A Delsarte–Yudin test of the 2-element subsets of 9 objects with all antipodes as a ground state of 1/r⁴ on S⁷

N = 72 classical particles lie on the unit sphere in ℝ⁸, and r is the chord between two. The energy E sums 1/r⁴ over all 2556 pairs, and E₀ is its minimum. The candidate is the vectors in ℝ⁹ with 2 entries 7 and 7 entries −2, normalized, in the hyperplane of zero sum, together with their negatives.

Bounds are rounded outwards (lower ones down, upper ones up). Unlike other decimals, differences from a bound (also as percentages) use its printed value, and shares of the slack are rounded so that they add up.

Each has squared length 126. Moving j of the positive entries, in C(2, j) C(7, j) ways, lowers the dot product by 81j, so the inner product of the unit vectors is 1 − (9/14)j. The negatives repeat each count with the opposite sign.

With t = x·y = 1 − r²/2, a pair has f(t) = 1/(2 − 2t)². The zonal polynomials of S⁷ are P₁ = t, P₂ = (8t² − 1)/7, P₃ = (10t³ − 3t)/7, P₄ = (40t⁴ − 20t² + 1)/21, P₅ = (56t⁵ − 40t³ + 5t)/21, … Decimals are calculated from unrounded values, and then rounded.
t | partners n | f | P₂ | P₃ | P₄ | P₅
−1 | 1 | 1/16 | 1 | −1 | 1 | −1
−5/14 | 14 | 49/361 | 1/343 | 845/9604 | −1441/33614 | −925/67228
−2/7 | 21 | 49/324 | −17/343 | 214/2401 | −293/16807 | −482/16807
2/7 | 21 | 49/100 | −17/343 | −214/2401 | −293/16807 | 482/16807
5/14 | 14 | 49/81 | 1/343 | −845/9604 | −1441/33614 | 925/67228
So E/N = ½ Σ n f = 11.94892. The candidate's structure factors S_k = 1 + Σ n P_k are S₁ = 0, S₂ = 0, S₃ = 0, S₄ = 162/2401, S₅ = 0, so it's a 3-design. Any configuration's S_k are sums of squares, and for h = Σ c_k P_k,
2E/N = 72c₀ − h(1) + Σ n (f − h) + Σ_(k≥1) c_k S_k.
A bound needs h ≤ f and c₁, c₂, … ≥ 0.

In an ideal 4-design, the 71 partners would have Σt = −1, Σt² = 8, Σt³ = −1, Σt⁴ = 17/10. Radau quadrature puts them at −1 and the roots of 10t² − 1, that is at −1, −0.3162, 0.3162, with weights 1, 35, 35. Let h touch f nearby. The divided differences of f at −1, −4/13, −4/13, 4/13, 4/13 are
order 0: 1/16, 169/1156, 169/1156, 169/324, 169/324
order 1: 559/4624, 2197/9826, 28561/46818, 2197/1458
order 2: 11661/78608, 0.6279856, 1.457325
order 3: 0.366785, 1.347677
order 4: 0.7500939
Newton's products expand as
t + 1 = 1 + P₁
(t + 1)(t + 4/13) = 45/104 + (17/13) P₁ + (7/8) P₂
(t + 1)(t + 4/13)² = 401/1352 + (1707/1690) P₁ + (147/104) P₂ + (7/10) P₃
(t + 1)(t + 4/13)²(t − 4/13) = 6151/175760 + (5899/21970) P₁ + (1687/2704) P₂ + (119/130) P₃ + (21/40) P₄
So h = 0.3826165 + 0.8867555 P₁ + 1.116214 P₂ + 0.9433739 P₃ + 0.3937993 P₄. The slack f − h = (28561/57305232)(t + 1)(t + 4/13)²(t − 4/13)²(1811 − 1505t)/(1 − t)² is nonnegative on [−1, 1). Hence E₀/N ≥ (72c₀ − h(1))/2 ≈ (72 × 0.3826165 − 464779/124848)/2, and
11.9128 ≤ E₀/N ≤ 11.9490.

These bounds differ by 0.0362, which is 0.62% of the 5.80 saved over random positions. Of the slack, 8.5% comes from t = −5/14, 2.4% from t = −2/7, 8.6% from t = 2/7, 43.7% from t = 5/14 and 36.8% from S₄. The best of 100 numerical descents has the candidate's energy, to 0.01% of the gap, so its optimality is left open here.

Lower degrees give 8.6 (degree 1, contacts at −0.014), 10.0 (degree 2, contacts at −1, 0.1) and 11.67 (degree 3, contacts at −0.393, 0.282).